Closed-form bounds for a C₂₃H₁₇ radical with four hexagons in the Hubbard model

The molecule is C₂₃H₁₇, with the SMILES C=Cc1cccc2c1ccc1cc([CH]c3ccccc3)ccc12. Its 23 carbons, numbered in that order, have one π orbital each, and the 26 bonds are 1–2–…–20, 21–22–23, 3–8, 7–23, 11–23, 13–21 and 15–20. The Hamiltonian is H = −t Σ hᵢⱼ + U Σ nᵢ↑nᵢ↓, where hᵢⱼ = Σσ (c†ᵢσ cⱼσ + h.c.) hops along a bond. Here t = 1 and U = 2.4, so energies are in units of t.

We bracket E₀, the lowest energy of this finite lattice model with 23 π electrons, from the bond graph and its spectrum. Working figures are rounded, while bounds come from interval arithmetic.

Bounds are rounded outwards (lower ones down, upper ones up), and working figures to the nearest. Gaps and percentages come from the printed bounds, and a percentage after “at least” is rounded down.

The graph is bipartite, with the 12 atoms 2, 4, 6, 8, 10, 12, 14, 16, 18, 20, 21 and 23 on one sublattice and 11 on the other, so by Lieb's theorem the ground state has spin 1/2. Its adjacency matrix A has one zero eigenvalue, and the others are ±x, where y = x² solves y¹¹ − 26y¹⁰ + 289y⁹ − … − 259 = 0. So x = 2.4789, 2.2052, 2.0273, 1.6459, 1.5200, 1.2805, 1.1799, 1 (twice), 0.7572 and 0.5074. Dropping the repulsion gives E₀ ≥ −2Σx ≥ −31.205.

Langer and Mattis's bound splits H − 13.8 by spin, into two copies of Tσ + 0.6Σsᵢ(nᵢσ − ½), where Tσ is one spin's hopping and sᵢ = 2nᵢ,−σ − 1 = ±1 is conserved. With s the diagonal matrix of those signs, each is at least −½tr√(A² + 0.36 − 0.6(As + sA)). Changing sign on one sublattice reverses only the last term, so by concavity it can be dropped:
E₀ ≥ 13.8 − tr√(A² + 0.36) ≈ 13.8 − 2(2.5505 + 2.2854 + 2.1142 + 1.7519 + 1.6341 + 1.4141 + 1.3237 + 2×1.1662 + 0.9661 + 0.7858) − 0.6 = −21.1164, and the certified bound is E₀ ≥ −21.117.

Counting closed walks avoids the eigenvalues. From tr A² = 52, Jensen's inequality gives E₀ ≥ 13.8 − 23√(52/23 + 0.36) ≥ −23.435. The graph has 26 bonds, 36 two-bond paths, 50 three-bond paths, seven three-armed stars and four 6-cycles, so tr A⁴ = 2×26 + 4×36 = 196 and tr A⁶ = 2×26 + 12×36 + 6×50 + 12×7 + 12×4 = 916. The Gauss rule with these moments of y = x² has nodes at the roots of 451y² − 2719y + 2304, 1.020 and 5.009, with weights 15.845 and 7.155. It can only overestimate √(y + 0.36), whose fourth derivative is negative, so E₀ ≥ −21.393, which recovers 88% of the 2.318 that Jensen lost.

For upper bounds, let the two spins fill the negative levels of −A with opposite staggered potentials ±Δ. At Δ = 0.5, with ω = √(x² + Δ²), each eigenvalue ±x contributes −x²/ω to the hopping energy and Δ/ω to the total staggered moment.

x | eigenvalues | ω | x²/ω | Δ/ω
2.4789 | 2 | 2.529 | 2.430 | 0.198
2.2052 | 2 | 2.261 | 2.151 | 0.221
2.0273 | 2 | 2.088 | 1.968 | 0.239
1.6459 | 2 | 1.720 | 1.575 | 0.291
1.5200 | 2 | 1.600 | 1.444 | 0.313
1.2805 | 2 | 1.375 | 1.192 | 0.364
1.1799 | 2 | 1.281 | 1.087 | 0.390
1.0000 | 4 | 1.118 | 0.894 | 0.447
0.7572 | 2 | 0.907 | 0.632 | 0.551
0.5074 | 2 | 0.712 | 0.362 | 0.702
0.0000 | 1 | 0.500 | 0.000 | 1.000

The hopping energy is −29.258, and the moment per atom is m = 0.4055. Each atom's double occupancy is (1 − mᵢ²)/4, and uneven moments only lower the total, so this spin-density wave's repulsion is at most 13.8(1 − m²) ≈ 11.531, and E₀ ≤ −17.726. A self-consistent unrestricted determinant reaches −17.802, with |n↑ − n↓| = 0.61 (1), 0.60 (14), 0.46 (12), 0.45 (2), 0.40 (21), 0.39 (6, 10), 0.38 (4, 9), 0.37 (16, 20, 22), 0.35 (18), 0.34 (5), 0.32 (3, 17, 19), 0.29 (13, 23), 0.28 (8), 0.27 (7, 15) and 0.26 (11) on the atoms in brackets.

A product of singlets puts the six-electron ground state on the hexagons {3, 4, 5, 6, 7, 8}, {11, 12, 13, 21, 22, 23} and {15, 16, 17, 18, 19, 20} (at most −4.9928 each) and the two-electron one on 1–2 and 9–10 (1.2 − √5.44 = −1.1324 each), and leaves one electron on atom 14. The other six bonds average to zero, so E₀ ≤ −17.243.

With the unrestricted determinant, −21.117 ≤ E₀ ≤ −17.802, a gap of 19% of that state's binding energy from separate atoms. A matrix-product state of bond dimension 200 reaches −19.756, so at least 58% of that gap is on the upper side. Redoing the closed-form constructions at other U gives:

U | E₀ ≥ | ≤ spin-density wave | ≤ product of singlets | gap to the best of these
0.5 | −28.603 | −28.335 | −25.356 | 0.95%
1 | −26.289 | −25.472 | −22.926 | 3.2%
2 | −22.421 | −19.821 | −18.700 | 13%
4 | −16.952 | −11.960 | −12.662 | 34%
8 | −10.967 | −6.353 | −7.088 | 55%
16 | −6.164 | −3.230 | −3.673 | 68%